A Delsarte–Yudin test of the tensor product of simplices with 4, 4 and 5 vertices as a ground state of 1/r² on S³⁵

N = 80 classical particles lie on the unit sphere in ℝ³⁶, and r is the chord between two. The energy E sums 1/r² over all 3160 pairs, and E₀ is its minimum. The candidate is the tensor products of unit vectors to the vertices of regular simplices of 4, 4 and 5 points.

Bounds are rounded outwards (lower ones down, upper ones up). Unlike other decimals, differences from a bound (also as percentages) use its printed value, and shares of the slack are rounded so that they add up.

Inner products multiply. Changing a factor contributes −1/3, −1/3 and −1/4 respectively, in 3, 3 and 4 ways.

With t = x·y = 1 − r²/2, a pair has f(t) = 1/(2 − 2t). The zonal polynomials of S³⁵ are P₁ = t, P₂ = (36t² − 1)/35, P₃ = (38t³ − 3t)/35, P₄ = (1520t⁴ − 228t² + 3)/1295, … Decimals are calculated from unrounded values, and then rounded.
t | partners n | f | P₂ | P₃ | P₄
−1/3 | 6 | 3/8 | 3/35 | −11/945 | −289/104895
−1/4 | 4 | 2/5 | 1/28 | 1/224 | −17/4144
−1/36 | 36 | 18/37 | −1/36 | 55/23328 | 229/104976
1/12 | 24 | 6/11 | −3/140 | −197/30240 | 1931/1678320
1/9 | 9 | 9/16 | −1/63 | −41/5103 | 547/1699299
So E/N = ½ Σ n f = 1286671/65120. The candidate's structure factors S_k = 1 + Σ n P_k are S₁ = 0, S₂ = 0, S₃ = 152/189, S₄ = 203180/188811, so it's a 2-design. Any configuration's S_k are sums of squares, and for h = Σ c_k P_k,
2E/N = 80c₀ − h(1) + Σ n (f − h) + Σ_(k≥1) c_k S_k.
A bound needs h ≤ f and c₁, c₂, … ≥ 0.

In an ideal 3-design, the 79 partners would have Σt = −1, Σt² = 11/9, Σt³ = −1. Gauss quadrature puts them at the roots of 387t² + 315t − 2, that is at −0.8203, 0.0063, with weights 1.81, 77.19. Let h touch f nearby. The divided differences of f at −2/3, −2/3, 0, 0 are
order 0: 3/10, 3/10, 1/2, 1/2
order 1: 9/50, 3/10, 1/2
order 2: 9/50, 3/10
order 3: 9/50
Newton's products expand as
t + 2/3 = 2/3 + P₁
(t + 2/3)² = 17/36 + (4/3) P₁ + (35/36) P₂
(t + 2/3)²t = 1/27 + (179/342) P₁ + (35/27) P₂ + (35/38) P₃
So h = 307/600 + (977/1900) P₁ + (49/120) P₂ + (63/380) P₃. The slack f − h = (9/50)(t + 2/3)²t²/(1 − t) is nonnegative on [−1, 1). Hence E₀/N ≥ (80c₀ − h(1))/2 = (80 × 307/600 − 8/5)/2, and
19.6666 ≤ E₀/N ≤ 19.7585.

These bounds differ by 0.0919, which is 16% of the 0.590 saved over random positions. Of the slack, 5.5% comes from t = −1/3, 3.4% from t = −1/4, 1.1% from t = −1/36, 10.0% from t = 1/12, 7.4% from t = 1/9 and 72.6% from S₃. The candidate is not a ground state: numerical descent reaches a verified E/N ≤ 19.6819, which is below the candidate's E/N by 0.0766, or 83% of the gap. So 19.6666 ≤ E₀/N ≤ 19.6819.

Lower degrees give 19.50 (degree 1, contacts at −0.013) and 19.65 (degree 2, contacts at −1, 0.003).